Moment hierarchy for the spin-1/2 XXZ model on the dice lattice, Δ = 0.5

Spins 1/2 with Pauli matrices X, Y, Z sit on the infinite dice lattice (the dual of the tiling 3.6.3.6). Its 2D cell has three sites (A, B1, B2), and B1(1,0) is B1 shifted by (1,0) cells. Each cell's six bonds are equivalent, with J = 1: A–B1, A–B1(1,0), A–B1(0,1), A–B2, A–B2(−1,0), A–B2(0,−1).
H = Σ J (XᵢXⱼ + YᵢYⱼ + Δ ZᵢZⱼ) counts each bond once, with Δ = 0.5. Bound the ground-state energy per site, e.

Bounds and proved ranges are rounded outwards (lower ends down, upper ends up). Gaps and percentages come from the printed numbers.

Let t be the mean of ⟨XX + YY⟩ over the bonds and z that of ⟨ZZ⟩ over the bonds. Then e = 2t + z. Averaged over spin rotations about z, a bond has ⟨XX⟩ = ⟨YY⟩ = t/2. Squares give a first bound. Products are symmetrized, so that anticommuting strings cancel, and a string outside H is bounded by ±1.
Call A site 0 and B1, B2, B1(1,0), B1(0,1), B2(−1,0), B2(0,−1) sites 1 to 6, with T₁ = X₀X₁+X₀X₂+X₀X₃+X₀X₄+X₀X₅+X₀X₆+Y₀Y₁+Y₀Y₂+Y₀Y₃+Y₀Y₄+Y₀Y₅+Y₀Y₆ and T₂ = Z₀Z₁+Z₀Z₂+Z₀Z₃+Z₀Z₄+Z₀Z₅+Z₀Z₆. For V = 9.95 + T₁ + 0.57 T₂,
  0 ≤ V² = 99.0025 + 19.9 T₁ + 11.343 T₂ + T₁² + 1.14 T₁T₂ + 0.3249 T₂².
On average T₁ = 6t, T₂ = 6z, T₁² ≤ 72 − 12z, T₁T₂ = −6t and T₂² ≤ 36, so 112.56 t + 56.058 z ≥ −182.6989.
Multiplying by 0.01777 gives e ≥ −3.24656 + R, with the remainder R = −0.0002 t + 0.00385 z (rounded away from zero). Since t ≤ 2 and z ≥ −1, R ≥ −0.00425. So e ≥ −3.2509.

Any state bounds e from above. These repeat a unit along the given cell vectors, perhaps with commuting or disjoint gates on top, so that interval arithmetic can evaluate them on the infinite lattice.
optimized unit | repeated by | e ≤
three unentangled spins | (1,0) (0,1) | −2 + 10⁻⁶
three spins with 6 commuting gates exp(−iθSᶻSᶻ), one a bond, in local axes | (1,0) (0,1) | −2.2984
one 15-site cluster | (2,−3) (1,1) | −2.2263
one 12-site cluster joined by three 4-site gates | (2,0) (0,2) | −2.3181

The matrix ⟨P†Q⟩ over any list of operators is positive semidefinite in every state. A ground state averaged over symmetries keeps its energy, so entries can be equated under translations and 12 point operations, and many vanish or coincide by spin symmetries and time reversal. Optimizing over the remaining entries, or moments, is a semidefinite program, whose dual certificate is verified in interval arithmetic. Lists are centred on A and B1, with 1 included, and reach is the sum of an operator's sites' distances from the centre, in bonds. For example, with A, B1, B2, B1(1,0) as sites 0 to 3, the matrix's real part includes
P \ Q | X₀ | X₁ | X₂ | iZ₀Y₂ | iZ₀Y₃
X₀ | 1 | (1/2)t | (1/2)t | (1/2)t | (1/2)t
X₁ | (1/2)t | 1 | ⟨X₁X₂⟩ | 0 | 0
X₂ | (1/2)t | ⟨X₁X₂⟩ | 1 | −z | 0
iZ₀Y₂ | (1/2)t | 0 | −z | 1 | ⟨Y₂Y₃⟩
iZ₀Y₃ | (1/2)t | 0 | 0 | ⟨Y₂Y₃⟩ | 1

rung | operators added (how many at each centre) | moments | e ≥ | relative gap to −2.3181 | uncertified t, z | seconds
1 | X, Y, Z to reach 1 (21+12); H's own bond strings to reach 1 (18+9) | 10 | −2.5793 | 11% | −1.10, −0.37 | <0.1
2 | X, Y, Z to reach 4 (129+147); H's own bond strings to reach 5 (126+117) | 270 | −2.5793 | 11% | −1.10, −0.37 | 0.3
3 | other Pauli strings on bonds to reach 3 (108+108) | 355 | −2.4477 | 5.6% | −1.10, −0.24 | 0.5
4 | products of spins two steps apart to reach 2 (189+135) | 960 | −2.3743 | 2.4% | −1.09, −0.19 | 1
5 | three-spin products to reach 2 (405+81) | 1376 | −2.3702 | 2.2% | −1.09, −0.20 | 3
6 | X, Y, Z to reach 6 (273+300); H's own bond strings to reach 7 (216+216); other Pauli strings on bonds to reach 7 (432+432); three-spin products to reach 4 (891+567) | 5224 | −2.3524 | 1.5% | −1.08, −0.20 | 62
Three-spin products live on connected triples.

Starting from rung 5's −2.3702, each group of operators is either dropped or extended by one shell, and the extensions' gains were used to choose rung 6:
operators | e ≥ if dropped | next reach (how many) | moments | e ≥ if extended
X, Y, Z | −2.3926 | 5 (219+192) | 1918 | −2.3679
H's own bond strings | −2.3712 | 7 (216+216) | 1806 | −2.3687
other Pauli strings on bonds | −2.3747 | 5 (252+234) | 1757 | −2.3649
products of spins two steps apart | −2.3912 | 4 (621+540) | 3074 | −2.3641
three-spin products | −2.3743 | 3 (729+486) | 1747 | −2.3643
Dropping X, Y, Z costs most, 0.0224 or 43% of that rung's gap. Of the extensions that were run, that of products of spins two steps apart gains most, 0.0061 or 12% of that rung's gap. Adding other Pauli strings on bonds gained 0.1316 at first, but only 0.0045 of that is lost by dropping them now.

Rung 6 raises the −3.2509 worked out above to −2.3524, with a separate certificate that isn't printed. So −2.3524 ≤ e ≤ −2.3181, which is 0.3181 to 0.3524 below the unentangled state's −2. Quantum Monte Carlo on 972 sites at temperature 1/10 gives an uncertified −2.3315 ± 0.0006, 61% of the way from the lower bound to the upper. Minimizing and maximizing a mean under rung 5 and e ≤ −2.3181 bounds it too.
symmetry-averaged mean | rung 6, uncertified | best trial state | proved range
t | −1.079 | −1.062 | −1.099 to −1.019
z | −0.195 | −0.194 | −0.280 to −0.127
XX on A–A(1,0) (2 steps) | 0.404 | not run | 0.297 to 0.483
XX on A–B1(1,1) (3 steps) | −0.415 | not run | −0.503 to −0.301
XX on A–B1(−1,0) (3 steps) | −0.408 | not run | −0.496 to −0.286
XX on A–A(1,1) (4 steps) | 0.365 | not run | 0.178 to 0.519
XX on A–A(2,0) (4 steps) | 0.363 | not run | not run

At other values of Δ, rung 5 and a state with commuting gates, its repeating unit and angles chosen afresh for each row, give these bounds, beside the rung's uncertified means:
Δ | e ≥ | e ≤ | relative gap | t | z | XX on A–A(1,0)
−0.1 | −2.1672 | −2.1148 | 2.5% | −1.10 | −0.14 | 0.47
0.1 | −2.2277 | −2.1685 | 2.7% | −1.10 | −0.16 | 0.45
0.3 | −2.2954 | −2.2301 | 2.9% | −1.09 | −0.18 | 0.43
0.7 | −2.4523 | −2.3722 | 3.4% | −1.08 | −0.22 | 0.38
0.9 | −2.5441 | −2.4506 | 3.8% | −1.05 | −0.25 | 0.35
1.3 | −3.0498 | −2.9992 | 1.7% | −0.46 | −0.82 | 0.07